Lehmann's bounds on two ¹A₁′ levels of H₇⁵⁺ (regular heptagon, R = 1.25 bohr)

Two electrons move in the continuum around fixed nuclei: H(1), H(2), H(3), H(4), H(5), H(6) and H(7) go round a regular heptagon of side R, where R = 1.25. In atomic units Ĥ = h₁ + h₂ + 1/r₁₂, with h = −∇²/2 − 1/r_H(1) − 1/r_H(2) − 1/r_H(3) − 1/r_H(4) − 1/r_H(5) − 1/r_H(6) − 1/r_H(7). Energies omit the nuclear repulsion, 7·1/1.25 + 7·1/2.252 + 7·1/2.809 ≈ 11.200. The point group is D7h, with H(1) at (1.44, 0, 0) and the others placed by symmetry. In the sector ¹A₁′ (totally symmetric), the levels are E₀ ≤ E₁ ≤ …, with each multiplet counted once. Enclose the lowest few together.

Energy bounds are rounded outwards (lower ones and ρ down, upper ones up), and certified gaps are rounded up. The height above E₀ and its percentage come from the printed bounds.

The states of h below −1.72 are counted by the eigenvalues above 1 of its Birman–Schwinger kernel. Expanding that in 980 Sturmians, with a bound on the rest, shows that eigenvalue number 15 is at most 0.933, so there are only 14: 3×a₁′ + 2×e₁′ + e₂′ + a₂″ + e₁″ + e₃′. Gaussian orbitals |i⟩ approximate those, and a₂″ + 2×a₁′ + e₁″ + e₁′ + e₃′ more, marked °, allow for correlation. Bounds on their residuals prove h ≥ Σ eᵢ|i⟩⟨i| − 1.72(1 − P), where P projects on all 23. These are the main ones used below, with their radius about the centre of charge and their e:

orbital | √⟨r²⟩ | e
1a₁′ | 1.38 | −4.139
1e₁′ | 1.63 | −3.539
1e₂′ | 1.91 | −2.701
2a₁′ | 2.1 | −2.352
3a₁′ | 2.5 | −1.960
2e₁′ | 3.0 | −1.813
4a₁′° | 2.6 | −1.331

Without repulsion a configuration has its bare energy, the sum of its e. A state with an electron outside P is only known to lie above −4.139 − 1.72 = −5.859, a ceiling on every bound from these orbitals. Bazley's projection restores part of the repulsion: by Cauchy–Schwarz, 1/r₁₂ is at least the operator that is (Q r₁₂ Q)⁻¹ on a set Q of configurations and 0 elsewhere, so that replacement lowers every level.

Alone in Q, a configuration is lifted by 1/⟨r₁₂⟩, which is less than its true ⟨1/r₁₂⟩, while the others stay at their bare energies. The lowest few are:

sector | configuration | bare | ⟨r₁₂⟩ | bare + 1/⟨r₁₂⟩ | ⟨1/r₁₂⟩
¹A₁′ | (1a₁′)² | −4.139 − 4.139 = −8.278 | 1.800 | −7.72 | 0.712
¹A₁′ | (1e₁′)² | −3.539 − 3.539 = −7.078 | 2.055 | −6.59 | 0.719
¹A₁′ | 1a₁′ 2a₁′ | −4.139 − 2.352 = −6.491 | 2.245 | −6.05 | 0.644
¹A₁′ | 1a₁′ 3a₁′ | −4.139 − 1.960 = −6.099 | 2.669 | −5.72 | 0.460
¹A₁′ | 1a₁′ 4a₁′° | −4.139 − 1.331 = −5.470 | 2.639 | −5.09 | 0.566
¹A₁′ | (1e₂′)² | −2.701 − 2.701 = −5.402 | 2.465 | −5.00 | 0.581
¹A₁′ | 1e₁′ 2e₁′ | −3.539 − 1.813 = −5.352 | 3.063 | −5.03 | 0.484

That projection supplies a ρ ≤ Eₙ. Take the lowest n Ritz functions ψ of K correlated Gaussians, with upper bounds λ and residuals r = (Ĥ − λ)ψ. If their matrix of (Ĥ − x)(Ĥ − ρ) has k negative eigenvalues, then at least k levels lie between x and ρ, so Eₙ₋ₖ > x. That is Lehmann's bound. Even with half its kinetic energy, h is certified to stay above −4.9. So with T the electrons' kinetic energy and any s > 0, Ĥ + c ≥ (T + s)/2 for c = 9.8 + s/2. Dividing the product by Ĥ + c gives a weighted bound, in which (ρ + c)μ takes the place of ‖r‖² when x is near λ, for a certified μ ≥ 2⟨r|(T + s)⁻¹|r⟩. For comparison, "one by one" estimates the gap from applying that to single functions from the top down, each taking as its ρ the better of the result for the level above and Bazley's bound on it.

¹A₁′ has 5·6/2 (a₁′⊗a₁′) + 3·4/2 (e₁′⊗e₁′) + 1·2/2 (e₂′⊗e₂′) + 2·3/2 (a₂″⊗a₂″) + 2·3/2 (e₁″⊗e₁″) + 2·3/2 (e₃′⊗e₃′) = 31 configurations. With Q made from the lowest orbitals:

orbitals | size of Q | E₀ ≥ | E₁ ≥ | E₂ ≥
1 | 1 | −7.723 | −7.078 | −6.491
3 | 2 | −7.696 | −6.524 | −6.491
5 | 3 | −7.693 | −6.494 | −6.491
6 | 4 | −7.690 | −6.493 | −6.491
9 | 7 | −7.673 | −6.485 | −6.099
14 | 13 | −7.669 | −6.468 | −5.986
18 | 21 | −7.661 | −6.461 | −5.953
23 | 31 | −7.657 | −6.450 | −5.944

Take n = 2, ρ = −5.944, s = 2 and c = 10.8. In brackets is each Ritz value's gap to its weighted lower bound, with both rounded outwards:

K | λ₀ | λ₁ | seconds
2 | −7.559 (0.467) | −6.303 (1.592) | 0.4
4 | −7.614 (0.163) | −6.365 (0.700) | 1.1
8 | −7.634 (0.045) | −6.392 (0.205) | 2.8
16 | −7.6403 (0.0095) | −6.399 (0.062) | 7.7
32 | −7.6415 (0.0016) | −6.4018 (0.0076) | 26
64 | −7.64170 (0.00021) | −6.4021 (0.0011) | 86

At K = 64, the certified gaps compare with the estimates from the matrix's diagonal alone:

level | ‖r‖²/(ρ − λ) | unweighted gap | μ(ρ + c)/(ρ − λ) | weighted gap | one by one
E₀ | 0.0595/1.69770 ≈ 0.035 | 0.036 | 6.91×10⁻⁵·4.856/1.69770 ≈ 0.00020 | 0.00021 | 0.00025
E₁ | 0.0899/0.4581 ≈ 0.20 | 0.20 | 0.000102·4.856/0.4581 ≈ 0.0011 | 0.0011 | 0.0011

level | leading configurations (uncertified) | best enclosure | height above E₀
E₀ | (1a₁′)² 95% | [−7.64191, −7.64170] | —
E₁ | (1e₁′)² 91% | [−6.4032, −6.4021] | [1.23850, 1.23981] (±0.053%)